Two qubits with YY coupling, and one mode with tilted coupling

With Pauli matrices X, Y, Z and an untruncated oscillator a, in units of a's quantum,
H = 0.25(Z₁ + Z₂) − 0.5Y₁Y₂ + a†a + (0.6X₂ + 0.3Z₂)(a + a†).
Bound the ground energy E from below, by sums of squares and by constraints on the ground state's moments.

Bounds are rounded outwards (lower ones down, upper ones up). Gaps and percentages come from the printed numbers, unless stated otherwise.

H is real. A Ritz state with up to 8 quanta gives E ≤ −0.99335327, which is S ≈ 0.286 below the uncoupled level at −0.707. Dropping the square A†A with A = 0.6X₂ + 0.3Z₂ + a leaves −0.45 + 0.25(Z₁ + Z₂) − 0.5Y₁Y₂, so E ≥ −1.1572, a gap of 0.57 S.

Any other squares A†A may be dropped too, if what remains acts on the qubits alone. Letting A combine a, a† and qubit operators of the same symmetry gives −1.0139, closing 87% of that gap. Further terms in A, the best pair first, with the runners-up in brackets:
X₂a and X₂a†: −0.9980, 97% closed (in their place, the pair with Z₁X₂a would reach about −0.9982 and that with Z₁a −1.0022).
Y₁Y₂a and Y₁Y₂a†: −0.9956, 99% closed (in their place, the pair with iY₁Z₂a would reach about −0.9956 and that with iX₁Y₂a −0.9960).
iX₁Y₂a and iX₁Y₂a†: −0.99411, 99.5% closed (in their place, the pair with Z₁a would reach about −0.99411 and that with Z₁X₂a −0.99451).

Pruned and rounded, such a certificate is H = R + Σ Qᵢⱼvᵢ†vⱼ, with Q positive semidefinite and given by its lower triangle:
v = (X₂, iY₂, Z₂, X₁X₂, X₁Z₂, iY₁X₂, iY₁Z₂, a, a†),
Q = [0.453; −0.114, 0.046; 0.182, −0.029, 0.091; −0.042, 0.027, −0.001, 0.021; 0.059, −0.037, 0.001, −0.027, 0.039; 0.091, −0.036, 0.024, −0.021, 0.03, 0.03; −0.216, 0.085, −0.056, 0.051, −0.07, −0.068, 0.163; 0.502, −0.047, 0.283, 0.031, −0.043, 0.038, −0.089, 0.947; 0.098, −0.047, 0.017, −0.031, 0.043, 0.038, −0.089, 0, 0.053].
Expanding reproduces H's terms with oscillators, here up to adjoints:
X₂a: 0.502 + 0.098 = 0.6
Z₂a: 0.283 + 0.017 = 0.3
a†a: 0.947 + 0.053 = 1
iY₂a: 0.047 − 0.047 = 0
X₁X₂a: 0.031 − 0.031 = 0
X₁Z₂a: −0.043 + 0.043 = 0
iY₁X₂a: −0.038 + 0.038 = 0
iY₁Z₂a: 0.089 − 0.089 = 0
What remains is R = −0.896 + 0.082X₁ + 0.068Z₁ + 0.058X₂ + 0.022Z₂ + 0.074X₁X₂ + 0.054X₁Z₂ − 0.02Y₁Y₂, whose lowest eigenvalue gives E ≥ −1.028. This short version closes 79% of the first gap.

Allowing every A that is linear in the oscillator is the same as minimizing ⟨H⟩ over moments of degree 2 with all ⟨A†A⟩ ≥ 0, and gives −0.99397. An eigenstate also has ⟨[H, O]⟩ = 0, which that optimum violates. Of the most violated cases, these four gain most, with shares from unrounded bounds:
[H, X₁a] = −0.6X₁X₂ − 0.3X₁Z₂ − X₁a + 0.5iY₁a + iZ₁Y₂a has the mean −0.024. Imposed alone, it closes 48% of what is left.
[H, Z₁a²] = −1.2Z₁X₂a − 0.6Z₁Z₂a − 2Z₁a² − iX₁Y₂a² has the mean −0.049. Imposed alone, it closes 47% of what is left.
[H, iY₁a] = −0.6iY₁X₂ − 0.3iY₁Z₂ + 0.5X₁a − iY₁a has the mean 0.024. Imposed alone, it closes 45% of what is left.
[H, X₁Z₂a] = −0.3X₁ − 0.6iX₁Y₂ − X₁Z₂a + 0.5iY₁Z₂a − 1.2i(X₁Y₂a² + X₁Y₂a†a) has the mean −0.030. Imposed alone, it closes 41% of what is left.
A ground state has ⟨O†[H, O]⟩ ≥ 0 as well, since O cannot lower its energy. One case limits the fourth moment:
O = a²: ⟨1.2X₂a†²a + 0.6Z₂a†²a + 2a†²a²⟩ ≤ 0.

In the table O runs over the products whose commutator fits the degree, and ⟨Oᵢ†[H, Oⱼ]⟩ is a positive matrix.
constraints | moments | lower bound | gap/S | time
degree 2: squares | 51 | −0.99397 | 0.0022 | 10 ms
and [H, O] | 51 | −0.99335340 | 4.5e-7 | 10 ms
and O†[H, O] | 51 | −0.99335337 | 3.5e-7 | 40 ms
degree 4: squares alone | 125 | −0.99397 | 0.0022 | 40 ms
and O†[H, O] for O = a² | 125 | −0.9933601 | 2.4e-5 | 30 ms
and [H, O] | 125 | −0.99335330 | 1.0e-7 | 40 ms
and O†[H, O] | 125 | −0.99335329* | 7.0e-8 | 0.2 s
*Proved, but the solver was too inaccurate to tell whether these constraints give more.
Squares of degree 4 alone gain nothing, as their quartic terms cannot cancel. The solver's residuals are bounded with the ground state's ‖aᵏψ‖ ≤ 0.9ᵏ, which follows from taking those powers for O. Maximizing ⟨H⟩ under the last row's constraints gives E ≤ −0.9933532 with no trial state.

With ⟨H⟩ held below the Ritz bound, the sixth row encloses these moments of the equal mixture of ground states:
moment | first row's optimum (uncertified) | proved
⟨Z₁⟩ | −0.829 | [−0.8346, −0.8344]
⟨Z₂⟩ | −0.629 | [−0.6273, −0.6272]
⟨Y₁Y₂⟩ | 0.481 | [0.4840, 0.4841]
⟨X₂a⟩ | −0.412 | [−0.4077, −0.4076]
⟨Z₂a⟩ | −0.280 | [−0.2796, −0.2795]
⟨a²⟩ | 0.331 | [0.3284, 0.3285]
⟨a†a⟩ | 0.274 | [0.2710, 0.2711]